Barta's bound for the Heisenberg model on an open chain of 10

For 10 spins 1/2, H = Σ Sᵢ·Sⱼ over 9 bonds: 1–2, 2–3, 3–4, 4–5, 5–6, 6–7, 7–8, 8–9, 9–10. Bound the lowest energy E with total Sᶻ = 0, and the step from E to the lowest energy with Sᶻ = 1.

Bounds are rounded outwards (lower ones down, upper ones up) unless marked “about”. Errors and the step's range come from the printed bounds.

Rotating the sublattice {1,3,5,7,9} by π about z (Marshall) makes every exchange element −1/2, so E ≥ min Hψ/ψ for any ψ > 0 on the 252 configurations with 5 spins down. By Lieb–Mattis the ground state has spin (5 − 5)/2 = 0, so E is its energy. If a counts antiparallel bonds, ψ = 1 has Hψ/ψ = 2.25 − a. As a is at most 9 and averages 9×2×5×5/(10×9) = 5, −6.75 ≤ E ≤ −2.750.

Take ψ = tᵃ with t = 1.42. Exchanging an antiparallel bond's spins adds −½t^(the change in a) to the diagonal energy. The worst configuration at each a:
a | configurations | down spins of the worst | Hψ/ψ
9 | 2 | {1,3,5,7,9} | −2.25 − ½(2t⁻¹ + 7t⁻²) ≥ −4.690
8 | 8 | {2,3,5,7,9} | −1.75 − ½(t + 1 + t⁻¹ + 5t⁻²) ≥ −4.552
7 | 32 | {1,4,5,7,9} | −1.25 − ½(t² + t + 1 + t⁻¹ + 3t⁻²) ≥ −4.565
6 | 48 | {2,3,6,7,9} | −0.75 − ½(2t² + t + 1 + t⁻¹ + t⁻²) ≥ −4.577
5 | 72 | {1,4,5,8,9} | −0.25 − ½(3t² + 2t) ≥ −4.695
4 | 48 | {2,3,4,7,8} | 0.25 − ½(3t² + t) ≥ −3.485
3 | 32 | {1,2,3,6,7} | 0.75 − ½(3t²) ≥ −2.275
2 | 8 | {3…7} | 1.25 − ½(2t²) ≥ −0.767
1 | 2 | {1…5} | 1.75 − ½(t²) ≥ 0.741
So E ≥ −4.695. Raising t worsens the row a = 5, and lowering it a = 9. Numerically, those values of a hold 5.5% and 18% of the true state's weight.

For comparison, H is the sum of the stars of 1 and 2 bonds around {1,3,5,7,9}, with the minima −(1 + 2)/4 and −(2 + 2)/4, so E ≥ −0.75 − 4×1 = −4.75.

The eigenvector certifies −4.25804 ≤ E ≤ −4.25803. Barta's and Rayleigh's bounds, each optimized, with parameters counted after symmetry and errors relative to that upper end:
  tᵃ (1 parameter): −4.692 (10%) and −4.063 (4.6%)
  a factor per bond (5 parameters): −4.535 (6.5%) and −4.164 (2.2%)
  + pairs at distance 2 (9 parameters): −4.522 (6.2%) and −4.207 (1.2%)
  + all pairs (20 parameters): −4.280 (0.52%) and −4.25794 (0.0021%)
Rayleigh's best t is about 1.775, and at its unrounded value Barta's bound is about −6.8.

With 4 spins down, such functions give [−3.953, −3.93051]. So by them alone the singlet–triplet gap lies between −3.953 + 4.25794 = 0.30494 and −3.93051 + 4.28 = 0.34949. That sector's eigenvector certifies [−3.93068, −3.93067], and the two eigenvectors narrow the difference to [0.32735, 0.32737].